Slowest relaxation of a stirred mixture of 3 species

N particles react by
2A ⇌ 2B, k = 4 forward, 1 back
A + C ⇌ 2B, k = 4 forward, 1 back
A + C ⇌ B + C, k = 2 forward, 1 back
A + C ⇌ 2C, k = 1 forward, 1 back
B + C ⇌ 2C, k = 1 forward, 2 back
at rates k·nn′/N, or k·n(n − 1)/N for like reactants. Bound the master equation's least nonzero decay rate Δ, over all compositions, as N → ∞.

All bounds are rounded outwards (lower ones down, upper ones up). The percentage width comes from the printed bounds.

Write dp/dt = −Hp/N. Detailed balance holds at A:B:C = 1:2:1, so H is similar to a sum of positive terms hᵢⱼ, one for each pair of particles. Two particles: H = [[8,0,−2,0,0], [0,7,−2,−1,−2], [−8,−4,4,0,0], [0,−2,0,2,−4], [0,−1,0,−1,6]] on AA,AC,BB,BC,CC; and H = 0 on any other pair. So a pair term has norm at most 11.184.

Upper bounds. The fractions obey a′ = −8a² − 7ac + 3b² + bc + c², b′ = 8a² + 10ac − 4b² − 2bc + 2c², c′ = −3ac + b² + bc − 3c². Near an equilibrium, linear observables are eigenfunctions up to an error of order 1/√N, so each nonzero eigenvalue x of the linearized dynamics is at least Δ. Its matrix is minus the Jacobian. For example, by composition A:B:C,
1:2:1 has [[23,−13,3], [−26,18,−10], [3,−5,7]]/4, x(x² − 12x + 19) = 0, so Δ ≤ 6 − √17 ≤ 1.8769.

Lower bounds. H² sums products of pair terms that coincide (≥ 0), share one particle (T) or are disjoint (R ≥ 0). If T + tR ≥ κH for n particles and some fixed t, averaging over the n-subsets of N particles gives T + tR(n − 3)/(N − 3) ≥ κH(N − 2)/(n − 2). For large N the left side is at most H², so Δ ≥ κ/(n − 2). For n = 3, κ is the least generalized eigenvalue away from the zero mode. On the class of connected states on which H acts:
AAA,AAB,AAC,ABB,ABC,ACC,BBB,BBC,BCC,CCC: H = [[24,0,0,−2,0,0,0,0,0,0], [0,8,0,0,0,0,−6,0,0,0], [0,0,22,−2,−1,−2,0,−2,0,0], [−24,0,−8,4,0,0,0,0,0,0], [0,0,−4,0,9,−4,−6,−2,−2,0], [0,0,−2,0,−1,20,0,−2,−2,−6], [0,−8,0,0,−4,0,12,0,0,0], [0,0,−8,0,−2,−8,0,8,−4,0], [0,0,0,0,−1,−4,0,−2,10,−12], [0,0,0,0,0,−2,0,0,−2,18]], T = [[384,0,0,−32,0,0,0,0,0,0], [0,32,0,0,16,0,−48,0,0,0], [0,0,322,−30,−18,−58,6,−30,14,12], [−384,0,−120,40,4,8,0,16,0,0], [0,32,−72,4,48,−56,−60,0,0,48], [0,0,−58,2,−14,280,6,−24,−24,−138], [0,−64,16,0,−40,16,96,0,0,0], [0,0,−120,16,0,−96,0,48,−32,72], [0,0,28,0,0,−48,0,−16,80,−228], [0,0,4,0,4,−46,0,6,−38,234]], (κ − 16)²(99κ⁷ − 3702κ⁶ + 47103κ⁵ − 208748κ⁴ − 127636κ³ + 2540176κ² − 2642048κ − 1995264) = 0, κ = −3.036
That proves nothing.

Lower bounds on Δ as n grows. Knabe's version uses only the n-particle gap ε and the pair term's norm, and the other columns are κ/(n − 2):
n | largest matrix | gap ε of H ≥ | Knabe (ε − 11.184)/(n − 2) | t = 0 | t = 1 | t = 100 | seconds
3 | 10 | 1.322 | none | fails (≈ −3.0) | fails (≈ −3.0) | fails (≈ −3.0) | 0.01
4 | 15 | 3.135 | none | fails (≈ −0.57) | fails (≈ −0.14) | 1.08 | 0.02
5 | 21 | 5.401 | none | 0.00118 | 0.647 | 1.816 | 0.02
7 | 36 | 10.21 | none | 0.464 | 1.13 | 1.851 | 0.02
10 | 66 | 15.82 | 0.5795 | 0.708 | 1.40 | 1.863 | 0.03
15 | 136 | 25.19 | 1.07 | 0.867 | 1.58 | 1.8690 | 0.09
25 | 351 | 43.95 | 1.42 | 0.982 | 1.70 | 1.8726 | 0.7

So 1.8726 ≤ Δ ≤ 1.8769, a width of 0.23% of the upper bound. A worst state (uncertified) at n = 25, t = 100 has mean composition 25:48:27%, against 25:50:25% for the best equilibrium above.